Lower bounds from smaller clusters, for charges (−1, +3, −1, −1, −1) of masses (3, 2, 1, 1, 1) in a plane

Five point charges move in a continuous plane, with H = Σ pᵢ²/2mᵢ + Σᵢ<ⱼ qᵢqⱼ/rᵢⱼ and ħ = 1. Particles 1 to 5 have charges −1, +3, −1, −1, −1 and masses 3, 2, 1, 1, 1. E is the bottom of the spectrum, at zero total momentum. No exclusion principle is imposed, as if identical particles were bosons or all had different internal states. Labels such as 12 name groups of particles. Bound E by splitting H.

Bounds are rounded outwards (lower ones down, upper ones up). Gaps, and percentages of them, come from the printed numbers.

If H is split into pieces, E is at least the sum of their ground energies. An attraction −g/r with kinetic energy νk²/2, where the momentum k is conjugate to the separation, has the ground energy −2g²/ν. An isolated pair has ν = 1/mᵢ + 1/mⱼ:
attracting pairs | g | ν | energy alone
12 | 3 | 5/6 | −21.6
23, 24, 25 | 3 | 1.5 | −12

Drop the repulsions (13, 14, 15, 34, 35, 45) and divide each particle's kinetic energy equally among its attractions. Rounded down, the pairs get ν₁₂ = 11/24; ν₂₃ = ν₂₄ = ν₂₅ = 1.125, so E ≥ −2[9/(11/24) + 3 × 9/1.125] ≥ −87.28. Better, particle 2 gives all to 12. Then ν₁₂ = 5/6; ν₂₃ = ν₂₄ = ν₂₅ = 1, and E ≥ −2[9/(5/6) + 3 × 9/1] = −75.60.

At zero total momentum p₁ can be eliminated, and any combination Σcₙpₙ with cⱼ − cᵢ = 1 (and c₁ = 0) is conjugate to the separation of i and j. A semidefinite program picks
k₁₂ = p₂ + 0.626p₃ + 0.626p₄ + 0.626p₅, ν₁₂ = 0.771
k₂₃ = −0.124p₂ + 0.876p₃ + 0.013p₄ + 0.013p₅, ν₂₃ = 1.34
k₂₄ = −0.124p₂ + 0.013p₃ + 0.876p₄ + 0.013p₅, ν₂₄ = 1.34
k₂₅ = −0.124p₂ + 0.013p₃ + 0.013p₄ + 0.876p₅, ν₂₅ = 1.34
To three decimals, Σνk² is 0.833p₂² + 1.331p₃² + 1.331p₄² + 1.331p₅² + 0.666p₂·p₃ + 0.666p₂·p₄ + 0.666p₂·p₅ + 0.666p₃·p₄ + 0.666p₃·p₅ + 0.666p₄·p₅, and twice the kinetic energy is 0.833p₂² + 1.333p₃² + 1.333p₄² + 1.333p₅² + 0.667p₂·p₃ + 0.667p₂·p₄ + 0.667p₂·p₅ + 0.667p₃·p₄ + 0.667p₃·p₅ + 0.667p₄·p₅. Unrounded, the latter minus the former is positive semidefinite. So E ≥ −2[9/0.771 + 3 × 9/1.34] ≥ −63.65.

A triple can also keep part of a repulsion. Each takes a positive part of the kinetic form, which fixes its three ν (rounded here, with their shares of the isolated values; the rest of each is spent in triples that lack that pair). Its energy is at least inf (hφ)/φ for its Hamiltonian h and any φ > 0 (Barta). Here log φ is a polynomial of 255 terms in compactified distances, and Bernstein expansions verify the infimum. With optimized shares:
123 (and likewise 124, 125): potential −1/r₁₂ − 1.23/r₂₃ + 1/r₁₃, with ν₁₂ = 0.2743 (33%), ν₂₃ = 0.5331 (36%), ν₁₃ = 0.3046 (23%). Its pair 12 alone would have −7.291, and the triple is above −8.165.
234 (and likewise 235, 245): potential −0.885/r₂₃ − 0.885/r₂₄ + 1/r₃₄, with ν₂₃ = 0.4532 (30%), ν₂₄ = 0.4532 (30%), ν₃₄ = 0.4540 (23%). Its pair 23 alone would have −3.456, and the triple is above −3.669.
So E ≥ −3 × 8.165 − 3 × 3.669 ≥ −35.51.

From above, 300 correlated Gaussians give E ≤ −33.23, in ball arithmetic. Relative to that energy:
pieces | E ≥ | gap | seconds
pairs, equal shares | −87.28 | 163% | –
pairs, tuned shares | −75.60 | 128% | –
pairs, mixed momenta | −63.65 | 92% | 0.02
triples | −35.51 | 6.9% | 82
Thus −35.51 ≤ E ≤ −33.23, from the row for triples. Triples close 93% of the gap that pairs leave.

The rest is uncertified. The triples' own trial energies add up to −35.14, so up to about 16% of their gap comes from bounding them, and the rest from the splitting. With the repulsions dropped, the best triples would give about −62.8. In the Gaussian state the repulsion is 12.0 (13, 14, 15) and 7.26 (34, 35, 45), or 63% of the pairs' gap of 30.42. Each triple's mean in that state exceeds its bound. The last column is the loss, relative to |E|, of the best splitting without that triple and its copies.
triple | mean | excess, over all copies | loss without it
123 (×3) | −7.767 | 1.194 | 43%
234 (×3) | −3.310 | 1.077 | 27%

The relaxations' optimal ⟨1/r⟩, beside the Gaussian state's:
pairs | coupling | pairs' optimum | triples' optimum | Gaussians
12 | −3 | 15.6 | 13 | 13.7
13, 14, 15 | +1 | dropped | 3.6 | 3.99
23, 24, 25 | −3 | 8.96 | 5.2 | 4.96
34, 35, 45 | +1 | dropped | 1.9 | 2.42